Traces of powers of H for seven Pauli strings on three qubits

Each site has a spin ½ with Pauli matrices X, Y, Z, and a string is a product of these. From symmetries and four moments of the spectrum, bound the lowest eigenvalue E₀ of
  (a) H = Y₁ − 4Y₂ − X₁Z₂ − 3X₁Z₃ − 2Z₁Z₃ − 4X₁X₂X₃ + Y₁X₂X₃
  (b) H = Y₁ − 2Y₂ + 2X₁Z₂ − 2X₁Z₃ + Z₁Z₃ + 2X₁X₂X₃ + Y₁X₂X₃
  (c) H = Y₁ − Y₂ − X₁Z₂ − X₁Z₃ + Z₁Z₃ − X₁X₂X₃ + Y₁X₂X₃

Bounds are rounded outwards (lower ones down, upper ones up). Percentages come from the rounded numbers as printed.

(a) Let τ be the trace divided by 8, which picks out the constant term. Then τ(H) = 0 and τ(H²) = 1 + 16 + 1 + 9 + 4 + 16 + 1 = 48. The commuting pairs give
  2(Y₁)(−4Y₂) = −8Y₁Y₂
  2(Y₁)(Y₁X₂X₃) = 2X₂X₃
  2(−4Y₂)(−3X₁Z₃) = 24X₁Y₂Z₃
  2(−4Y₂)(−2Z₁Z₃) = 16Z₁Y₂Z₃
  2(−X₁Z₂)(−3X₁Z₃) = 6Z₂Z₃
  2(−X₁Z₂)(Y₁X₂X₃) = 2Z₁Y₂X₃
  2(−3X₁Z₃)(Y₁X₂X₃) = 6Z₁X₂Y₃
  2(−2Z₁Z₃)(−4X₁X₂X₃) = −16Y₁X₂Y₃
  2(−2Z₁Z₃)(Y₁X₂X₃) = −4X₁X₂Y₃
so H² = 48 − 8Y₁Y₂ + 2X₂X₃ + 24X₁Y₂Z₃ + 16Z₁Y₂Z₃ + 6Z₂Z₃ + 2Z₁Y₂X₃ + 6Z₁X₂Y₃ − 16Y₁X₂Y₃ − 4X₁X₂Y₃. Pairing equal strings, τ(H³) = 0 and τ(H⁴) = 48² + 8² + 2² + 24² + 16² + 6² + 2² + 6² + 16² + 4² = 3552.

By Samuelson's inequality, a value taken by a fraction w of a list is within √(variance·(1/w − 1)) of its mean. With w = 1/8, E₀ ≥ −√(48·7) = −4√21 ≥ −18.3304.

The same inequality holds for the spectrum of (H − 2)². For (H − a)², the mean is τ(H²) + a² and the variance is τ(H⁴) − τ(H²)² − 4aτ(H³) + 4a²τ(H²). Here the mean is 48 + 4 = 52 and the variance is 3552 − 2304 + 768 = 2016. So (E₀ − 2)² ≤ 52 + √(2016·7) = 52 + 84√2, and E₀ ≥ −11.0689.

The best mixed state proportional to (H − b)² has as its energy the lower root of τ(H²)x² − τ(H³)x − τ(H²)². From 48x² − 2304 = 0, E₀ ≤ −4√3 ≤ −6.9282. To do better, take the state (unnormalized, with Z = 1 on ↑):
  7|↑↑↑⟩ + (2 + i)|↑↑↓⟩ + (−1 + 3i)|↑↓↑⟩ + (−1 + 3i)|↑↓↓⟩ + 3|↓↑↑⟩ + (−2 − 2i)|↓↑↓⟩ + (1 + 2i)|↓↓↑⟩ + (6 − 3i)|↓↓↓⟩ on sites 1, 2 and 3, with ⟨Y₁⟩ = −44/141, ⟨Y₂⟩ = 104/141, ⟨X₁Z₂⟩ = 50/141, ⟨X₁Z₃⟩ = 2/3, ⟨Z₁Z₃⟩ = 83/141, ⟨X₁X₂X₃⟩ = 26/47, ⟨Y₁X₂X₃⟩ = −38/141
This gives ⟨H⟩ = −44/141 − 4·(104/141) − 50/141 − 3·(2/3) − 2·(83/141) − 4·(26/47) − 38/141 = −436/47 ≤ −9.2765.

Hence −11.0689 ≤ E₀ ≤ −9.2765, a gap of 19% of the trial energy's depth below the spectrum's mean (at 0). Numerically (uncertified) E₀ ≈ −9.3315, so the lower bound has 97% of the slack.

(b) Here τ(H²) = 1 + 4 + 4 + 4 + 1 + 4 + 1 = 19. The commuting pairs give
  2(Y₁)(−2Y₂) = −4Y₁Y₂
  2(Y₁)(Y₁X₂X₃) = 2X₂X₃
  2(−2Y₂)(−2X₁Z₃) = 8X₁Y₂Z₃
  2(−2Y₂)(Z₁Z₃) = −4Z₁Y₂Z₃
  2(2X₁Z₂)(−2X₁Z₃) = −8Z₂Z₃
  2(2X₁Z₂)(Y₁X₂X₃) = −4Z₁Y₂X₃
  2(−2X₁Z₃)(Y₁X₂X₃) = 4Z₁X₂Y₃
  2(Z₁Z₃)(2X₁X₂X₃) = −4Y₁X₂Y₃
  2(Z₁Z₃)(Y₁X₂X₃) = 2X₁X₂Y₃
so H² = 19 − 4Y₁Y₂ + 2X₂X₃ + 8X₁Y₂Z₃ − 4Z₁Y₂Z₃ − 8Z₂Z₃ − 4Z₁Y₂X₃ + 4Z₁X₂Y₃ − 4Y₁X₂Y₃ + 2X₁X₂Y₃. Pairing equal strings, τ(H³) = 0 and τ(H⁴) = 19² + 4² + 2² + 8² + 4² + 8² + 4² + 4² + 4² + 2² = 577.

With w = 1/8, E₀ ≥ −√(19·7) = −√133 ≥ −11.5326.

The same inequality holds for the spectrum of (H − 3/2)². Here the mean is 19 + 9/4 = 85/4 and the variance is 577 − 361 + 171 = 387. So (E₀ − 3/2)² ≤ 85/4 + √(387·7) = 85/4 + 3√301, and E₀ ≥ −7.0615.

From 19x² − 361 = 0, E₀ ≤ −√19 ≤ −4.3588. To do better, take the state:
  (1 − i)|↑↑↑⟩ + (−4 + 6i)|↑↑↓⟩ + (4 + 3i)|↑↓↑⟩ − 2|↑↓↓⟩ − 2i|↓↑↑⟩ + (3 − 4i)|↓↑↓⟩ + 7|↓↓↑⟩ + (1 + i)|↓↓↓⟩ on sites 1, 2 and 3, with ⟨Y₁⟩ = −54/163, ⟨Y₂⟩ = 80/163, ⟨X₁Z₂⟩ = −120/163, ⟨X₁Z₃⟩ = 136/163, ⟨Z₁Z₃⟩ = −55/163, ⟨X₁X₂X₃⟩ = −56/163, ⟨Y₁X₂X₃⟩ = −122/163
This gives ⟨H⟩ = −54/163 − 2·(80/163) + 2·(−120/163) − 2·(136/163) − 55/163 + 2·(−56/163) − 122/163 = −1015/163 ≤ −6.2269.

Hence −7.0615 ≤ E₀ ≤ −6.2269, a gap of 13% of the trial energy's depth below the spectrum's mean (at 0). Numerically E₀ ≈ −6.2784, so the lower bound has 94% of the slack.

(c) Here τ(H²) = 1 + 1 + 1 + 1 + 1 + 1 + 1 = 7. The commuting pairs give
  2(Y₁)(−Y₂) = −2Y₁Y₂
  2(Y₁)(Y₁X₂X₃) = 2X₂X₃
  2(−Y₂)(−X₁Z₃) = 2X₁Y₂Z₃
  2(−Y₂)(Z₁Z₃) = −2Z₁Y₂Z₃
  2(−X₁Z₂)(−X₁Z₃) = 2Z₂Z₃
  2(−X₁Z₂)(Y₁X₂X₃) = 2Z₁Y₂X₃
  2(−X₁Z₃)(Y₁X₂X₃) = 2Z₁X₂Y₃
  2(Z₁Z₃)(−X₁X₂X₃) = 2Y₁X₂Y₃
  2(Z₁Z₃)(Y₁X₂X₃) = 2X₁X₂Y₃
so H² = 7 − 2Y₁Y₂ + 2X₂X₃ + 2X₁Y₂Z₃ − 2Z₁Y₂Z₃ + 2Z₂Z₃ + 2Z₁Y₂X₃ + 2Z₁X₂Y₃ + 2Y₁X₂Y₃ + 2X₁X₂Y₃. Pairing equal strings, τ(H³) = 0 and τ(H⁴) = 7² + 2² + 2² + 2² + 2² + 2² + 2² + 2² + 2² + 2² = 85.

With w = 1/8, E₀ ≥ −√(7·7) = −7.

The same inequality holds for the spectrum of (H − 1)². Here the mean is 7 + 1 = 8 and the variance is 85 − 49 + 28 = 64. So (E₀ − 1)² ≤ 8 + √(64·7) = 8 + 8√7, and E₀ ≥ −4.4006.

From 7x² − 49 = 0, E₀ ≤ −√7 ≤ −2.6457. To do better, take the state:
  (4 + i)|↑↑↑⟩ + (2 − i)|↑↑↓⟩ + (−1 + i)|↑↓↑⟩ + (3 + 6i)|↑↓↓⟩ + 7|↓↑↑⟩ − |↓↑↓⟩ + (1 + 2i)|↓↓↑⟩ + (1 − 4i)|↓↓↓⟩ on sites 1, 2 and 3, with ⟨Y₁⟩ = −58/141, ⟨Y₂⟩ = 76/141, ⟨X₁Z₂⟩ = 92/141, ⟨X₁Z₃⟩ = 104/141, ⟨Z₁Z₃⟩ = −67/141, ⟨X₁X₂X₃⟩ = 44/141, ⟨Y₁X₂X₃⟩ = −106/141
This gives ⟨H⟩ = −58/141 − 76/141 − 92/141 − 104/141 − 67/141 − 44/141 − 106/141 = −547/141 ≤ −3.8794.

Hence −4.4006 ≤ E₀ ≤ −3.8794, a gap of 13% of the trial energy's depth below the spectrum's mean (at 0). Numerically E₀ ≈ −3.8983, so the lower bound has 96% of the slack.